A Landau-level droplet of nine bosons at L = 9 with Gaussian repulsion: bounds from pair numbers

Nine bosons in the plane are restricted to one Landau level, with orbitals of angular momentum 0, 1, 2, … and total angular momentum L = 9, which leaves 30 states. A pair of relative angular momentum m (even) has the energy V_m = (1/2)^m, as for a Gaussian potential in the lowest level. Bound the least interaction energy E.

After allowing for any numerical error, bounds are rounded outwards (lower ones down, upper ones up).

The energy is Σ V_m n_m, where n_m ≥ 0 is the mean number of pairs with that m, so conditions on the n_m bound it from below. The m of the 36 pairs sum to 9/2 times the part of L that isn't in the centre of mass, so Σ m n_m ≤ 9·9/2 = 40.5, a mean m ≤ 9/8. The optimum, on the convex hull of V_m, is n₀ = 15.75 and n₂ = 20.25, with V₀ = 1 and V₂ = 0.25, so E ≥ 15.75·1 + 20.25·0.25 → 20.812.

The guiding-centre structure factor at wave number √x is a mean square. Averaged over directions, that says S(x) = 4.5 exp(x/2) + Σ n_m L_m(x) ≥ 0, with Laguerre's L_m. That optimum satisfies this at all 19 points tried, so nothing is gained.

From above, the best single configuration, in the orbitals 1⁹ (exponents are occupations), has n₀, n₂, …, n₈ ≈ 18.00, 18.00, 0, 0, 0 and, from all its unrounded n_m, E ≤ 22.500. Diagonalization gives 15.75, 20.25, 0, 0, 0 and E ≤ 20.813. So the pair bound is already sharp, to within 10⁻⁶ before rounding.

For L = 6 to 11, the best of these methods, rerun at each L, put E in [25.875, 25.876], [24.187, 24.188], [22.500, 22.501], [20.812, 20.813], [19.125, 20.813], [17.650, 19.669]. So it falls strictly on reaching L = 7, 8 and 9, where the lowest state can't be a centre-of-mass excitation.